Two-electron density-matrix bounds for nitrogen dioxide (NO₂), (5e, 4o)

The model geometry is C2v, with these bond lengths in Å: each N–O 1.18. Angle: O1–N–O2 135°. H is the Coulomb Hamiltonian of 5 electrons in the 4 natural orbitals of a ²A₁ CASSCF/cc-pVTZ solution, with 9 inner orbitals (4 a₁, 1 b₁, 4 b₂) kept full. This finite model is defined by its integrals in double precision, and its lower bounds say nothing about the continuum.

Orbitals (C2v labels; main atomic weights):
1 (a₁): σ(N–O); O 2p 47%, O 2s 29%
2 (a₂): nonbonding π; O 2p 99%
3 (a₁): in-plane π*(N–O); O 2p 41%, N 2p 41%
4 (b₁): π*(N–O); N 2p 47%, O 2p 47%

The determinant Φ with occupations |2210⟩ and unpaired spins up lies at −204.0998 hartree. E is H's lowest doublet eigenvalue, in millihartree (mEh) from there, and −E will be called the correlation energy. How closely does each positivity condition bound E, and what does it forbid?

Energy bounds are rounded outwards (lower ones down, upper ones up). The gaps and percentages that follow come from the printed numbers, and are rounded up where marked ≤ and down where marked ≥.

⟨H⟩ is linear in the one- and two-electron density matrices (the moments), so its minimum under conditions that every state obeys is a lower bound, here certified in interval arithmetic. The minimizing moments are called the optimum. With annihilators a, occupations n = a†a and their total N, ⟨B†B⟩ ≥ 0 for any linear combination B of monomials aa (D), a†a† (Q) or a†a (G). For aaa (T1), the three-electron terms cancel in ⟨B†B + BB†⟩ ≥ 0. With S_z = S = 1/2, the sum rules are ⟨X(N↑ − 3)⟩ = ⟨X(N↓ − 2)⟩ = ⟨XS₊⟩ = 0 for X = 1 or a†a. They fix 3 ↑↑, 6 ↑↓ and 1 ↓↓ electron pairs, and 0, 2 and 1 hole pairs. The 70 distinct moments fill blocks of these sizes.
operators | A₁ | A₂ | B₁ | B₂
D, Q, ΔS_z = 0 | 6 | 4 | 4 | 2
D, Q, ΔS_z = ±1 | 1 | 2 | 2 | 1
G, ΔS_z = 0 | 12 | 8 | 8 | 4
G, ΔS_z = ±1 | 6 | 4 | 4 | 2
T1, ΔS_z = ±1/2 | 6 | 6 | 6 | 6
T1, ΔS_z = ±3/2 | 0 | 1 | 1 | 2

H couples Φ by V = 171 mEh to a function with occupations |2012⟩ that lies Δ = 799 above it, so those two alone reach about Δ/2 − √(V² + Δ²/4) = −35. Full CI (6 ²A₁ functions) gives a state Ψ with the leading weights |2210⟩ 0.9590, |2012⟩ 0.0398, |0212⟩ 0.0009, |1202⟩ 0.0002 and occupations 1.998, 1.920, 1.000, 0.082. Ψ proves E ≤ −36.5797 and is numerically exact, so a lower bound's gap to that is its own slack. Among cheaper upper bounds, CISD (5 functions) gives −36.491, with excitations counted by orbital occupations.

In the ladder, Pauli caps each spin orbital at one electron. An eigenvalue is the least value of a condition's mean square over B with coefficients of norm 1, and the last column has those below −10⁻⁵ of the next two conditions, at each optimum.
conditions | E ≥ | gap | gap over −E | seconds | eigenvalues
D | −530 | 493.4203 | 1349% | 0.01 | Q −0.98, G −2.3
D+Pauli | −379 | 342.4203 | 936% | 0.01 | Q −0.68, G −1.4
DQ | −40.20 | 3.6203 | 9.9% | 0.02 | G −0.024, T1 −0.023
DG | −37.807 | 1.2273 | 3.4% | 0.02 | Q −0.014, T1 −0.014
DQG | −36.5974 | 0.0177 | 0.048% | 0.03 | T1 −0.00010
DQG+T1 | −36.5798 | 0.0001 | ≤ 0.00028% | 0.04 | –

D alone lets orbital 1 [σ(N–O)] hold 2.45 electrons, and Pauli closes 31% of the D gap.

The D+Pauli optimum violates Q, for example on orbitals 2 [nonbonding π] and 3 [in-plane π*(N–O)]. For B = a†₂↑a†₃↑, B†B = (1−n₂↑)(1−n₃↑) = 1 − n₂↑ − n₃↑ + n₂↑n₃↑ has the rounded mean 0.000 in Ψ, but −0.382 in that optimum. In all, Q closes 99% of the D+Pauli gap. Imposing this inequality alone gives E ≥ −334, or 13% of the gain from Q. All of Q on these 2 orbitals gives E ≥ −304, or 22% of that gain.

The DQ optimum violates G, for example on orbitals 2 [nonbonding π] and 4 [π*(N–O)]. Take B₁ = a†₄↑a₂↓ and B₂ = a†₂↑a₄↓.
rounded mean of | Ψ | DQ
B₁†B₁ = n₂↓(1−n₄↑) = n₂↓ − n₂↓n₄↑ | 0.959 | 0.938
B₂†B₂ = (1−n₂↑)n₄↓ = n₄↓ − n₂↑n₄↓ | 0.040 | 0.027
B₁†B₂ = a†₂↓a₄↑a†₂↑a₄↓ = −a†₂↑a†₂↓a₄↓a₄↑ | 0.195 | 0.212
In the last column the cross term's size exceeds the Cauchy–Schwarz limit √(0.938×0.027) = 0.159. For B = B₁ − 4B₂, ⟨B†B⟩ = 0.938 + 16×0.027 − 8×0.212 = −0.326, against 0.039 in Ψ. In all, G closes 99.5% of the DQ gap. Imposing this 2×2 block alone gives E ≥ −37.165, or 84% of the gain from G. All of G on these 2 orbitals gives E ≥ −36.955, or 90% of that gain.

The DG optimum violates Q, for example on orbitals 1 [σ(N–O)], 2 [nonbonding π] and 4 [π*(N–O)]. Take B₁ = a†₄↑a†₄↓, B₂ = a†₂↑a†₂↓ and B₃ = a†₁↑a†₁↓.
rounded mean of | Ψ | DG
B₁†B₁ = (1−n₄↑)(1−n₄↓) = 1 − n₄↑ − n₄↓ + n₄↑n₄↓ | 0.959 | 0.957
B₂†B₂ = (1−n₂↑)(1−n₂↓) = 1 − n₂↑ − n₂↓ + n₂↑n₂↓ | 0.040 | 0.040
B₃†B₃ = (1−n₁↑)(1−n₁↓) = 1 − n₁↑ − n₁↓ + n₁↑n₁↓ | 0.001 | 0.001
B₁†B₂ = a₄↓a₄↑a†₂↑a†₂↓ = a†₂↑a†₂↓a₄↓a₄↑ | −0.195 | −0.197
B₁†B₃ = a₄↓a₄↑a†₁↑a†₁↓ = a†₁↑a†₁↓a₄↓a₄↑ | −0.029 | −0.043
B₂†B₃ = a₂↓a₂↑a†₁↑a†₁↓ = a†₁↑a†₁↓a₂↓a₂↑ | 0.006 | −0.005
For B = B₁ + 3B₂ + 3B₃, the last column gives ⟨B†B⟩ = 0.957 + 9×0.040 + 9×0.001 − 6×0.197 − 6×0.043 − 18×0.005 = −0.204, against 0.092 in Ψ. In all, Q closes 99% of the DG gap. Imposing this 3×3 block alone gives E ≥ −36.788, or 84% of the gain from Q. All of Q on these 3 orbitals gives E ≥ −36.785, or 84% of that gain.

The DQG optimum violates T1, for example on orbitals 2 [nonbonding π], 3 [in-plane π*(N–O)] and 4 [π*(N–O)]. Take B₁ = a₄↓a₄↑a₃↓ and B₂ = a₃↓a₂↓a₂↑ (braces are anticommutators).
rounded mean of | Ψ | DQG
{B₁†, B₁} = n₃↓n₄↑n₄↓ + (1−n₃↓)(1−n₄↑)(1−n₄↓) = 1 − n₃↓ − n₄↑ − n₄↓ + n₃↓n₄↑ + n₃↓n₄↓ + n₄↑n₄↓ | 0.95908 | 0.95904
{B₂†, B₂} = n₂↑n₂↓n₃↓ + (1−n₂↑)(1−n₂↓)(1−n₃↓) | 0.03981 | 0.03976
{B₁†, B₂} = [n₃↓ + (1−n₃↓)]a†₄↑a†₄↓a₂↓a₂↑ = a†₄↑a†₄↓a₂↓a₂↑ | −0.19537 | −0.19547
In the last column the cross term's size exceeds the Cauchy–Schwarz limit √(0.95904×0.03976) = 0.19527. For B = B₁ + 5B₂, ⟨B†B + BB†⟩ = 0.95904 + 25×0.03976 − 10×0.19547 = −0.00166, against 0.00063 in Ψ. In all, T1 closes 99.4% of the DQG gap. Imposing this 2×2 block alone gives E ≥ −36.5844, or 74% of the gain from T1. All of T1 on these 3 orbitals gives E ≥ −36.5844, or 74% of that gain.

The optima's moments, here and above, are uncertified. In this selection, n with no arrow counts both spins.
rounded mean of | Ψ | DQG+T1 | DQG | DQ
n₁ | 1.998 | 1.998 | 1.998 | 1.993
n₂ | 1.920 | 1.920 | 1.920 | 1.910
n₃ | 1.000 | 1.000 | 1.000 | 1.007
n₄ | 0.082 | 0.082 | 0.082 | 0.090
a†₄↑a†₄↓a₂↓a₂↑ | −0.195 | −0.195 | −0.195 | −0.212
a†₄↑a†₄↓a₁↓a₁↑ | −0.029 | −0.029 | −0.029 | −0.042
a†₂↑a†₂↓a₁↓a₁↑ | 0.006 | 0.006 | 0.006 | 0.009

So −36.5798 ≤ E ≤ −36.5797. CISD provably holds at least 36.491/36.5974 ≥ 99.7% of the correlation energy by DQG, and 36.491/36.5798 ≥ 99.7% by DQG+T1.